Bounds on the charge gap of a bow tie in the Hubbard model

The five sites have one orbital each, and the six bonds are 1–2–3, 4–5, 1–3, 1–4 and 1–5. The Hamiltonian is H = −t Σ hᵢⱼ + U Σ nᵢ↑nᵢ↓, where hᵢⱼ = Σσ (c†ᵢσ cⱼσ + h.c.) hops along a bond. Here t = 1 and U = 6, so energies are in units of t.

E(N) is the lowest energy of this finite lattice model with N electrons and any spin. We bound Δ = E(6) + E(4) − 2E(5).

Bounds are rounded outwards (lower ones down, upper ones up, after a tiny safety margin that can shift even round values). Differences and percentages come from the printed numbers.

The one-electron levels are −2.5616, −1, 1 (twice) and 1.5616, so five free electrons leave an open shell, with one in the two orbitals at 1.

energy | N = 4 | N = 5 | N = 6 | second difference
free electrons | −7.1232 | −6.1232 | −5.1232 | 0.0000
least interaction energy | 0 | 0 | 6 | 6
best determinant found (upper bounds) | −3.315 | −1.350 | 3.100 | 2.485
numerical eigenvector (upper bounds) | −4.445 | −1.883 | 2.626 | 1.947

The numerical eigenvectors have spins 0, 1/2 and 0. To prove Δ > 0, lower bounds on E(4) and E(6) must add up to more than 2×(−1.883) = −3.766. For each N we minimize ⟨H⟩ over moments for which ⟨A†B⟩ is a positive semidefinite matrix and ⟨A†(Σnᵢ − N)⟩ = 0, averaging over the eight permutations of the sites that preserve H, and verify the dual solution in interval arithmetic. For N = 5 every multiplet has a member with total Sᶻ = ½, so that is fixed too. Operators that lead to an impossible sector are set to annihilate the state. Rung 0 draws A and B from 1, cᵢσ, nᵢ, nᵢ↑nᵢ↓, cᵢ↑cᵢ↓ and the spins Sᵢ, and each later rung adds a family, all together with adjoints, spin-rotated images and i ↔ j.

rung | added | most moments | seconds | E(4) ≥ | E(5) ≥ | E(6) ≥ | Δ ≥ | Δ ≤
0 | – | 39 | 0.2 | −7.124 | −6.001 | 0.999 | −2.359 | 10.183
1 | nᵢ↓cᵢ↑ on the 5 sites | 53 | 0.1 | −4.580 | −2.739 | 1.704 | 0.890 | 3.659
2 | Sᶻᵢcⱼ↑ + S⁻ᵢcⱼ↓ on the 6 bonds | 100 | 0.2 | −4.483 | −2.094 | 2.487 | 1.770 | 2.369
3 | Sᶻᵢcₖ↑ + S⁻ᵢcₖ↓ on the 4 pairs i, k two bonds apart | 137 | 0.3 | −4.480 | −2.049 | 2.526 | 1.812 | 2.279
4 | three-site density matrices, ρ ⪰ 0 on the 6 connected triples | 285 | 0.8 | −4.450 | −1.898 | 2.623 | 1.939 | 1.977
5 | Sᶻᵢ(nⱼ↓ − ½)cⱼ↑ + S⁻ᵢ(nⱼ↑ − ½)cⱼ↓ on the 6 bonds | 316 | 1.1 | −4.448 | −1.890 | 2.625 | 1.943 | 1.961

Rung 1 is the first to prove Δ > 0. By the last, five electrons are favoured over both 4 and 6 for every chemical potential between −1.883 + 4.448 = 2.565 and 2.625 + 1.883 = 4.508. Rung 2 shows that the determinants' 2.485 is too high. The last brackets on the three energies are 0.003, 0.007 and 0.001 wide, which makes that on Δ 0.018 wide, or 0.92% of the trial states' |Δ|.

Rung 5 gives these bounds when it is told less about the sector.

rung 5 with | E(4) ≥ | E(5) ≥ | E(6) ≥ | Δ ≥ | Δ ≤
no condition on Sᶻ | −4.448 | −1.897 | 2.625 | 1.943 | 1.975
only ⟨Σnᵢ⟩ = N | −4.448 | −1.907 | 2.625 | 1.943 | 1.995

These are some of the last rung's uncertified moments, with the symmetry-averaged trial states' in brackets.

moment | N = 4 | N = 5 | N = 6
⟨n₁⟩ | 0.694 (0.693) | 0.983 (0.983) | 1.176 (1.176)
⟨n₂⟩ | 0.827 (0.827) | 1.004 (1.004) | 1.206 (1.206)
Σ⟨nᵢ↑nᵢ↓⟩ | 0.214 (0.214) | 0.282 (0.280) | 1.110 (1.110)

Around other electron numbers, rung 5 gives:

N | E(N) ≥ | E(N) ≤ | Δ ≥ | trial Δ | Δ ≤
2 | −4.369 | −4.368 | – | – | –
3 | −4.744 | −4.743 | 0.669 | 0.673 | 0.675
4 | −4.448 | −4.445 | 2.256 | 2.264 | 2.270
5 | −1.890 | −1.883 | 1.943 | 1.947 | 1.961
6 | 2.625 | 2.626 | 1.296 | 1.304 | 1.306
7 | 8.438 | 8.439 | 1.185 | 1.187 | 1.189
8 | 15.438 | 15.439 | – | – | –